A wire with eight sharp bends

A hard-walled strip of width 1 has mitred corners. Its centre line comes from infinity, turns 150° left at A, runs 3, turns 90° right at B, runs 3, turns 120° left at C, runs 4, turns 120° right at D, runs 2.5, turns 120° left at E, runs 2, turns 90° right at F, runs 2.5, turns 75° right at G, runs 3.5, turns 90° left at H, and goes on for ever. Bound the eigenvalues λₙ of −∇² below the continuum's edge π².

Bounds are rounded outwards (lower ones down, upper ones up), and the sector's radius is rounded down. Gaps and binding energies come from the printed numbers.

A 30° sector of radius 3.863 fits into the outer corner at A, out to the inner corner. The first zero of J₆ is below 9.937, so λ₁ ≤ (9.937/3.863)² ≤ 6.618, which is already below the edge.

Let the two leads start 1/4 beyond the first and last inner corners. Cut each lead off. A hard wall at the cut raises the levels. A Robin wall with the coefficient κ = √(t − ε), where t is that lead's threshold, can only lower any level that lies below the energy ε. With ε at the edge, finite elements (Lehmann–Goerisch from below, Ritz from above) bracket the count:

lead kept, in widths | Robin levels ≥ | hard levels ≤ | count | time
0 | 5.643, 7.597, 7.911, 8.256, 8.725, 9.315, 9.392, 9.980 | 6.012, 7.599, 7.913, 8.258, 9.323, 9.373, 9.867, 10.32 | 7 | 2.0 s
1/2 | 5.792, 7.596, 7.910, 8.255, 8.976, 9.313, 9.394, 9.977 | 5.850, 7.599, 7.913, 8.258, 9.322, 9.337, 9.535, 10.04 | 7 | 1.6 s
3/2 | 5.816, 7.597, 7.911, 8.256, 9.117, 9.316, 9.402, 9.976 | 5.826, 7.599, 7.913, 8.258, 9.194, 9.322, 9.417, 9.996 | 7 | 1.8 s

Putting ε at each level gives the lower bounds below, and trial tails that decay at the rate κ give the upper ones. Binding is the edge minus the upper bound.

n | κ | lower | upper | binding/edge | gap/binding
1 | 2.01 | 5.8158 | 5.8236 | 41.0% | 0.19%
2 | 1.506 | 7.59792 | 7.59844 | 23.0% | 0.023%
3 | 1.398 | 7.91162 | 7.91212 | 19.8% | 0.026%
4 | 1.269 | 8.25671 | 8.25761 | 16.3% | 0.056%
5 | 0.8457 | 9.15315 | 9.15381 | 7.25% | 0.092%
6 | 0.7406 | 9.3185 | 9.3206 | 5.56% | 0.38%
7 | 0.6794 | 9.40759 | 9.40783 | 4.68% | 0.052%

The earlier Robin levels give the slightly better λ₁ ≥ 5.816.

By these tables, exactly seven levels lie below the edge. By the same method, a lone bend has its lowest level in [9.5159, 9.5166] at 75°, [9.1690, 9.1702] at 90°, [7.9131, 7.9186] at 120° and [5.8233, 5.8309] at 150°. So by the upper bounds λ₁ binds 1.00 times as strongly as the sharpest bend alone. The table gives the trial probabilities (uncertified).

n | AB | BC | CD | DE | EF | FG | GH | both ends
1 | 50.1% | 0.2% | <0.1% | <0.1% | <0.1% | <0.1% | <0.1% | 49.7%
2 | <0.1% | 0.2% | 20.2% | 52.1% | 26.2% | 1.3% | <0.1% | <0.1%
3 | 0.2% | 49.5% | 48.8% | 0.6% | 0.8% | 0.1% | <0.1% | <0.1%
4 | <0.1% | 0.8% | 32.3% | 35.5% | 27.5% | 3.9% | <0.1% | <0.1%
5 | <0.1% | <0.1% | <0.1% | 0.2% | 0.3% | 3.6% | 50.9% | 45.0%
6 | 46.8% | 46.8% | 1.9% | <0.1% | <0.1% | 0.1% | <0.1% | 4.4%
7 | <0.1% | 0.1% | 0.9% | 5.4% | 13.4% | 54.4% | 20.0% | 5.8%